Tangent bounds for a 2D quantum dot with 11 electrons (8 up, 3 down) at coupling 1

In the 2D continuum and in oscillator units, 11 electrons (8 up, 3 down) have H = Σ (pᵢ² + rᵢ²)/2 + Σ 1/rᵢⱼ, with 55 pairs. Bound the lowest energy E.

Final and intermediate bounds are rounded outwards (lower ones down, upper ones up), with their coefficients rounded in the safe direction. Gaps come from the printed bounds.

1. No repulsion. The shells hold 1, 2, 3, 2 up and 1, 2 down, with 16 quanta in all, so E ≥ 16 + 11 = 27.

2. One tangent. 1/r is convex in r², so 1/r ≥ 3/(2d) − r²/(2d³) for any d > 0, which leaves a solvable oscillator. The sum of rᵢⱼ² is the particle number times the sum of squared distances from the centre of mass, so only the relative modes soften, to a frequency Ω. Here Ω² = 1 − 11/d³ and the constant is 82.5/d. Filling shells, the relative modes give at least 26Ω. At and near the optimized d:
d = 2.5: Ω = √(1 − 11/2.5³) ≥ 0.5440 and E ≥ 1 + 26·0.5440 + 82.5/2.5 ≥ 48.14
d = 2.8: Ω = √(1 − 11/2.8³) ≥ 0.7063 and E ≥ 1 + 26·0.7063 + 82.5/2.8 ≥ 48.82
d = 3.4: Ω = √(1 − 11/3.4³) ≥ 0.8486 and E ≥ 1 + 26·0.8486 + 82.5/3.4 ≥ 47.32

3. A tangent for each kind of pair. Take d = 2.6 for the 24 ↑↓ pairs, 2.9 for the 28 ↑↑ pairs and 2.6 for the three ↓↓ pairs.
The ↑ and ↓ clouds oscillate against each other at √(1 − 11/2.6³) ≥ 0.6116.
Within ↑ there are at least 21 quanta with zero-point motion, at √(1 − 8/2.9³ − 3/2.6³) ≥ 0.7080.
Within ↓ there are at least 4 quanta with zero-point motion, at √(1 − 3/2.6³ − 8/2.6³) ≥ 0.6116.
E ≥ 1 + 0.6116 + 21·0.7080 + 4·0.6116 + 36/2.6 + 42/2.9 + 4.5/2.6 ≥ 48.98.

4. A determinant. Fill the unit oscillator's orbitals, labelled by right and left circular quanta: (0,0) (1,0) (0,1) (2,0) (1,1) (0,2) (3,0) (0,3) for spin up; (0,0) (1,0) (0,1) for spin down. The pair distribution follows from the form factors ⟨a|e^(ik·r)|b⟩, quoted without e^(−x/2), where x = k²/2. Each mode contributes the Laguerre polynomial Lₙ(y) on the diagonal, and the squared modulus (m!/n!)y^(n−m)[Lₘ^(n−m)(y)]² between m < n quanta, with y = x/2.
The diagonal form factors sum to 11 − 8x + 5x²/4 − x³/24, whose square is 121 − 176x + 183x²/2 − 251x³/12 + 107x⁴/48 − 5x⁵/48 + x⁶/576.
Exchange removes the sum of all squared moduli, 8 + 11x²/2 − x³ + 23x⁴/96 + x⁵/96 + x⁶/576 (spin up) and 3 + x² (spin down).
Halving the rest, Σ⟨e^(ik·rᵢⱼ)⟩ = (55 − 88x + 85x²/2 − 239x³/24 + 191x⁴/192 − 11x⁵/192)e^(−x). By Fourier transformation, xʲe^(−x) adds to ⟨rˢ⟩ the Gaussian's value times (−s/2)(1 − s/2)…(j − 1 − s/2).
In Σ⟨1/rᵢⱼ⟩ the powers of x count as 1, 1/2, 3/4, 15/8, … times √(π/2), which gives (55 − 44 + 255/8 − 1195/64 + 6685/1024 − 3465/2048)·√(π/2) ≤ 36.396.
No particle can lose a quantum, so the centre of mass is in its ground state, and the relative motion has the oscillator energy 16 + 10 = 26, half of it kinetic.

5. The upper bound. Stretching only the relative coordinates by t gives ⟨H⟩ ≤ 1 + 13/t² + 13t² + 36.396/t. At t = 1.3, E ≤ 58.66.

Result: 48.98 ≤ E ≤ 58.66. Relative to the trial energy's rise above step 1, 31.66, the gaps are 31.1% (one tangent) and 30.6% (tangents by spin). The trial state's pairs have an rms distance of 1.3·√(11·26/55) ≈ 2.96 and a mean 1/r of 0.509, where step 2's tangent at d = 2.8 credits them with 0.336.

The single tangent and the same determinant at other couplings, with gaps relative to the upper bound's rise above 27:
Coupling 0.2: 31.716 ≤ 1 + 26·√(1 − 2.2/2.4³) + 16.5/2.4 ≤ E ≤ 1 + 13(1.07² + 1/1.07²) + 7.2792/1.07 ≤ 34.042, a gap of 33.0%
Coupling 0.6: 40.584 ≤ 1 + 26·√(1 − 6.6/2.6³) + 49.5/2.6 ≤ E ≤ 1 + 13(1.19² + 1/1.19²) + 21.8376/1.19 ≤ 46.941, a gap of 31.9%
Coupling 1.5: 58.49 ≤ 1 + 26·√(1 − 16.5/2.95³) + 123.75/2.95 ≤ E ≤ 1 + 13(1.4² + 1/1.4²) + 54.594/1.4 ≤ 72.11, a gap of 30.2%
Coupling 2.5: 76.09 ≤ 1 + 26·√(1 − 27.5/3.3³) + 206.25/3.3 ≤ E ≤ 1 + 13(1.6² + 1/1.6²) + 90.99/1.6 ≤ 96.23, a gap of 29.1%
Coupling 5: 113.95 ≤ 1 + 26·√(1 − 55/3.95³) + 412.5/3.95 ≤ E ≤ 1 + 13(1.96² + 1/1.96²) + 181.98/1.96 ≤ 147.18, a gap of 27.7%